10 repelling beads joined by 18 springs

Classical beads a to j move in a plane. Each of the springs ab, af, aj, bc, be, bg, cd, cg, ci, de, dj, ef, ei, fg, fi, gh, hi, hj has the energy r²/2, and each of the 45 pairs of beads adds 1/r², r being their distance. Springs can cross. Enclose the lowest energy E₀.

Bounds are rounded outwards (lower ones down, upper ones up), the best c down, and energies in other dimensions up. Unless stated otherwise, gaps come from the printed bounds.

For any w > 0, 1/r² ≥ m(w) − wr²/2 with m = √(2w), and equality at w = 2/r⁴. Giving each pair a weight w leaves Σ m(w) plus a quadratic form in the positions, with the matrix Ω = L − L(w), where L is the springs' graph Laplacian and L(w) that of the weights. So Ω ⪰ 0 proves E₀ ≥ Σ m(w).

Equal weights. The degrees are 3, 4, 4, 3, 4, 4, 4, 3, 4, 3, and det(λ − L) = λ(λ − 2)(λ − 3)(λ − 5)(λ³ − 13λ² + 52λ − 63)². Its lowest nonzero root, 2, must cover the eigenvalue 10w of L(w), so w = 0.2 and E₀ ≥ 28.46.

Paths. There are 18, 27 pairs at graph distances D = 1, 2. Try w = c/D⁴. By Cauchy–Schwarz a pair's r² is at most D times the sum of r² along a shortest path, so it loads each spring there by c/D³, shared equally among such paths. The loads, divided by c, are
aj dj hj: 1 + 4/8 = 1.5
ab af cd de gh hi: 1 + (10/3)/8 = 1.4167
be ci fg: 1 + (8/3)/8 = 1.3333
bc bg cg ef ei fi: 1 + (7/3)/8 = 1.2917
Loads up to 1 keep Ω ⪰ 0, so c ≈ 0.6667. The unrounded c gives m ≈ 1.1547, 0.2887 and E₀ ≥ 28.57. Testing Ω directly allows c = 0.8, for 31.30.

Free weights. E is convex in the Gram matrix of the beads, so its minimum in 9 dimensions is easy to find, and its unrounded distances give the best w, here rounded down.
pairs | D | r | w | m | r in 2D
ab af cd de gh hi | 1 | 1.394 | 0.53 | 1.0296 | 1.09–2.04
aj dj hj | 1 | 1.420 | 0.491 | 0.9910 | 1.06–2.09
bc bg cg ef ei fi | 1 | 1.309 | 0.68 | 1.1662 | 0.95–1.63
be ci fg | 1 | 1.391 | 0.533 | 1.0325 | 1.02–1.92
ac ai bh df dg eh | 2 | 2.240 | 0.0794 | 0.3985 | 1.80–3.06
ad ah dh | 2 | 2.043 | 0.114 | 0.4775 | 1.08–2.93
ae ag bd ch di fh | 2 | 1.794 | 0.193 | 0.6213 | 1.13–2.88
bf ce gi | 2 | 1.523 | 0.371 | 0.8614 | 0.94–1.96
bi cf eg | 2 | 1.952 | 0.137 | 0.5235 | 1.16–2.40
bj cj ej fj gj ij | 2 | 2.060 | 0.111 | 0.4712 | 1.29–3.18
Ω has the diagonal 0.676, 0.686, 0.686, 0.676, 0.686, 0.686, 0.686, 0.676, 0.686, 0.861, and exact elimination finds only the positive pivots 0.676, 0.359, 0.481, 0.285, 0.173, 0.01, 0.006, 0.01, 0.001. So E₀ ≥ 33.77. Weights of 14 digits (<0.01 s) give 33.79, and with the best of 150 descents in 2D,
33.79 ≤ E₀ ≤ 40.47.

Relative to the upper bound, the gap is 30% with equal weights, 29% with paths, 23% with the best c and 17% with free weights. The relaxed optimum spans 4 dimensions (numerically), with Σx² = 4.04, 3.80, 3.80, 2.32 along its principal axes. The trial has Σx² = 9.41, 7.55. Of the gap, from unrounded values, 3.7% is the quadratic form Ω, and the tangents lose 96.3%, led by the rows of ae (19.2%), ab (16.0%) and bc (13.0%). The best energies found in 1D (67.53) and in 3D (35.44) obey the same bound.